9 to 60 fermions held together by springs and Coulomb repulsion

N identical fermions move in the three-dimensional continuum at zero total momentum, with H = Σpᵢ²/2m + Σv(rᵢⱼ) over all pairs and v(r) = r² + 0.5/r. Units are ħ = m = 1. They have three spin states. Bound the bottom E of the spectrum when these hold 3 + 3 + 3, 5 + 5 + 5, 6 + 6 + 5 or 20 + 20 + 20 particles.

Bounds are rounded outwards (lower ones down, upper ones up), with each boson energy in the summary rounded up. Gaps come from the printed numbers.

Pairs. At zero total momentum H is the sum over pairs of ap² + v with a = 2/N (Hall–Post), so an even pair is above that operator's lowest even level, and an odd pair above its lowest odd one. Even pairs outnumber odd ones by at most Σ(column − row) over the Young diagram whose columns are the spin populations.
Stars. H is also half the sum, over each choice of a central particle, of the others moving independently around it in ap² + v with a = 1/(N − 1) (Lévy-Leblond). They must fill its levels by Pauli's rule. Let Fₙ be the sum of the lowest n states; labels such as 1p count the levels within a partial wave. A spin state with n particles then contributes [(N − n)Fₙ + nFₙ₋₁]/2.
Upper bounds come from determinants of oscillator orbitals, the lowest being exp(−r²/2s), filled in the order x, y, z, xx, xy, xz, yy, …. With Q quanta, their internal kinetic energy is (Q + (3/2)(N − 1))/2s, and their potential energy is a sum of Talmi integrals Iₖ, the means of v in the densities r²ᵏ exp(−r²/2s). As v is convex in r², any tangent α + λr² lies below it, and that solvable problem bounds E from the same side (envelope theory).

N = 3 + 3 + 3. At a = 2/9 the even and odd levels are at least 2.160 and 2.885. The diagram gives 0, so at least 18 of the 36 pairs are odd, and E ≥ 18 × 2.160 + 18 × 2.885 ≥ 90.8. At a = 1/8 the lowest states are at or above 1.885 (1s) and 2.367 (1p ×3), so E ≥ 9 F₃ + 4.5 F₂ = 9 × 6.619 + 4.5 × 4.252 ≥ 78.7. The determinant has Q = 6 and ⟨H⟩ = 9/s + 15I₀ + 15I₁ + 6I₂. At s = 0.271, I₀, I₁, … ≈ 1.579, 1.866, 2.306, so ⟨H⟩ ≈ 33.21 + 65.51 and E ≤ 98.8. The tangent at r = 1.09 has α ≈ 0.6881 and λ ≈ 0.8070, so E ≥ 36α + 18√(18λ) ≥ 93.3.

N = 5 + 5 + 5. At a = 2/15 the even and odd levels are at least 1.911 and 2.417. The diagram gives −15, so at least 60 of the 105 pairs are odd, and E ≥ 45 × 1.911 + 60 × 2.417 ≥ 231.0. At a = 1/14 the lowest states are at or above 1.697 (1s), 2.009 (1p ×3) and 2.428 (1d ×5), so E ≥ 15 F₅ + 7.5 F₄ = 15 × 10.152 + 7.5 × 7.724 ≥ 210.2. The determinant has Q = 15 and ⟨H⟩ = 18/s + (2067/64)I₀ + (801/16)I₁ + (333/32)I₂ + (117/16)I₃ + (315/64)I₄. At s = 0.216, I₀, I₁, … ≈ 1.5064, 1.6523, 1.9698, 2.3364, 2.7248, so ⟨H⟩ ≈ 83.3 + 182.4 and E ≤ 265.7. The tangent at r = 1.03 has α ≈ 0.7282 and λ ≈ 0.7712, so E ≥ 105α + 36√(30λ) ≥ 249.6.

N = 6 + 6 + 5. At a = 2/17 the even and odd levels are at least 1.861 and 2.322. The diagram gives −24, so at least 80 of the 136 pairs are odd, and E ≥ 56 × 1.861 + 80 × 2.322 ≥ 289.9. At a = 1/16 the lowest states are at or above 1.661 (1s), 1.941 (1p ×3) and 2.323 (1d ×5), so E ≥ 11 F₆ + 12 F₅ + 2.5 F₄ = 11 × 12.130 + 12 × 9.807 + 2.5 × 7.484 ≥ 269.8. The determinant has Q = 19 and ⟨H⟩ = 21.5/s + (2447/64)I₀ + (1033/16)I₁ + (321/32)I₂ + (253/16)I₃ + (471/64)I₄. At s = 0.203, I₀, I₁, … ≈ 1.4944, 1.6053, 1.8932, 2.2318, 2.5928, so ⟨H⟩ ≈ 105.91 + 234.14 and E ≤ 340.1. The tangent at r = 1.03 has α ≈ 0.7282 and λ ≈ 0.7712, so E ≥ 136α + 43√(34λ) ≥ 319.2.

N = 20 + 20 + 20. At a = 1/30 the even and odd levels are at least 1.525 and 1.687. The diagram gives −510, so at least 1140 of the 1770 pairs are odd, and E ≥ 630 × 1.525 + 1140 × 1.687 ≥ 2883. At a = 1/59 the lowest states are at or above 1.425 (1s), 1.511 (1p ×3), 1.655 (1d ×5), 1.833 (1f ×7), 1.889 (2s) and 1.986 (2p ×3), so E ≥ 60 F₂₀ + 30 F₁₉ = 60 × 34.911 + 30 × 32.925 ≥ 3082. The determinant has Q = 135 and ⟨H⟩ = 111.75/s + ⟨V⟩. At s = 0.117, ⟨H⟩ ≈ 955.1 + 2799.0 and E ≤ 3755. The tangent at r = 0.916 has α ≈ 0.8188 and λ ≈ 0.6747, so E ≥ 1770α + 223.5√(120λ) ≥ 3460.

Summary. The first bound puts every pair in the even level. The gap is between the best lower bound and the upper one, relative to the trial state's kinetic energy.
N | no Pauli rule | parity | stars | envelope | upper bound | gap
3 + 3 + 3 | 77.7 | 90.8 | 78.7 | 93.3 | 98.8 | 17% (envelope)
5 + 5 + 5 | 200.6 | 231.0 | 210.2 | 249.6 | 265.7 | 19% (envelope)
6 + 6 + 5 | 253.0 | 289.9 | 269.8 | 319.2 | 340.1 | 20% (envelope)
20 + 20 + 20 | 2699 | 2883 | 3082 | 3460 | 3755 | 31% (envelope)
Subtracting the energy of a Gaussian state of as many bosons proves that antisymmetry costs at least 93.3 − 78.7 = 14.6 for N = 9, 249.6 − 204.5 = 45.1 for N = 15, 319.2 − 258.6 = 60.6 for N = 17 and 3460 − 2862 = 598 for N = 60.